¹³C in the p3/2–p1/2 shell model with a Gaussian force

¹³C is modelled as four protons and five neutrons outside an inert ⁴He core, in the finite basis of the orbits 0p3/2 and 0p1/2 at ε = 0 and 3 MeV. They interact only through the force v exp(−r₁₂²/(0.8 b)²), for oscillator orbitals of length b, with v = −40, −40, 0 and 0 MeV in triplet-even, singlet-even, triplet-odd and singlet-odd states. Bound the ground-state energy E, the lowest of 21 levels.

Bounds are rounded outwards (lower ones down, upper ones up). Gaps come from the printed numbers.

Diagonal elements of the interaction V, in MeV:
p3/2–p3/2, J = 0…3: −3.06, −1.88, −0.84, −2.53
p3/2–p1/2, J = 1, 2: −3.18, −2.53 (T = 0) and 0, −1.69 (T = 1)
p1/2–p1/2, J = 0, 1: −1.53, −2.04
Between J = 0 pairs in p3/2, p1/2, V ≈ [−3.06, −2.16; −2.16, −1.53].

Average over all determinants of protons (p3/2)⁴, neutrons (p3/2)⁴ (p1/2)¹. Pair counts times means of the unrounded V, isospin 0 then 1, are 10·(−2.335) + 18·(−1.211) for p3/2–p3/2 and 2·(−2.774) + 6·(−1.053) for p3/2–p1/2. With Σε = 3, this centroid gives E ≤ −54.01.

H is the sum over 36 pairs of V + (ε₁ + ε₂)/8, whose lowest eigenvalues, with their (J, T), are at least −4.359 (0, 1), −4.342 (1, 0), −2.528 (3, 0) and −2.291 (2, 1). So E ≥ 36·(−4.359) ≥ −156.93. By Sasaki's bound one pair state holds at most (9 − 1)/2 = 4 pairs, so filling the multiplets gives E ≥ 12·(−4.359) + 12·(−4.342) + 12·(−2.528) ≥ −134.75.

Minimizing ⟨H⟩ over two-body density matrices that obey necessary conditions gives a lower bound. Coupled to good angular momentum, the matrix has 15 entries, with ⟨T²⟩ ≥ 3/4. D, Q and G require ⟨O†O⟩ ≥ 0 for O = aa, a†a† and a†a, and T1 and T2 require ⟨O†O + OO†⟩ ≥ 0 for a†a†a† and a†a†a, in blocks labelled by the rank and isospin of O. Where a row's optimum clearly violates a block not yet imposed, one is named.
conditions | blocks, largest size | E ≥ | gap | violated eigenvalue | time
D | 6, 3 | −156.91 | 5150% | G(1, 0): −5.8 | 10 ms
DQ | 12, 3 | −57.89 | 98% | G(1, 0): −0.50 | 10 ms
DG | 14, 4 | −58.89 | 149% | Q(0, 1): −0.13 | 20 ms
DQG | 20, 4 | −56.35 | 19% | T2(3/2, 1/2): −0.014 | 30 ms
+T1 | 27, 5 | −56.35 | 19% | T2(3/2, 1/2): −0.014 | 40 ms
+T2 | 36, 17 | −56.26 | 15% | – | 70 ms
From above, Hartree–Fock (40 ms) gives −54.12 and diagonalization (21 states, 6 ms) gives −55.97. So −56.26 ≤ E ≤ −55.97 MeV, with the lower bound from the +T2 row, whose own certificate isn't printed. Gaps to that upper bound are shares of 1.96 MeV, the trial state's gain below the centroid.

In the trial state, the DQG certificate's squares make up its gap of 0.38 MeV (Q 51%, G 49%). Of its 8 G blocks, these matter most. Listed, from unrounded values, are the lowest eigenvalue at the DQ optimum, the MeV lost if the block is dropped, its squares' value in the trial state, and the main transitions in its leading square.
block | eigenvalue | loss | value | transitions
(1, 0) | −0.50 | 1.2 | 0.15 | 91% p3/2→p3/2, 5% p1/2→p3/2
(2, 0) | −0.22 | 0.050 | 0.03 | 83% p1/2→p3/2, 17% p3/2→p1/2

The orbits' occupations (uncertified), and the number of pairs in the fullest J = 0 isotriplet, with I the total spin:
optimum | p3/2 | p1/2 | pairs | ⟨I²⟩
DQ | 6.98 | 2.02 | 4.18 | −5.3
DQG | 7.28 | 1.72 | 3.00 | 0.1
+T1 | 7.28 | 1.72 | 3.00 | 0.1
+T2 | 7.25 | 1.75 | 2.94 | 0.1
Hartree–Fock | 7.42 | 1.58 | 2.61 | 3.4
diagonalization | 7.35 | 1.65 | 2.86 | 0.8
The +T2 optimum is still no state, as an odd number of nucleons has ⟨I²⟩ ≥ 3/4.

Neighbouring nuclei, with the same H, have these two lower bounds and upper bound:
nucleus | DQG | +T2, proton number fixed exactly | E ≤
¹¹C | −40.63 | −38.48 | −37.52
¹²C | −50.16 | −50.04 | −50.00
¹³C | −56.35 | −56.00 | −55.97
For ¹³C itself, fixing the proton number sharpens the result to E ≥ −56.00 MeV. Removing a neutron from ¹³C changes E by 5.93 to 6.00 MeV.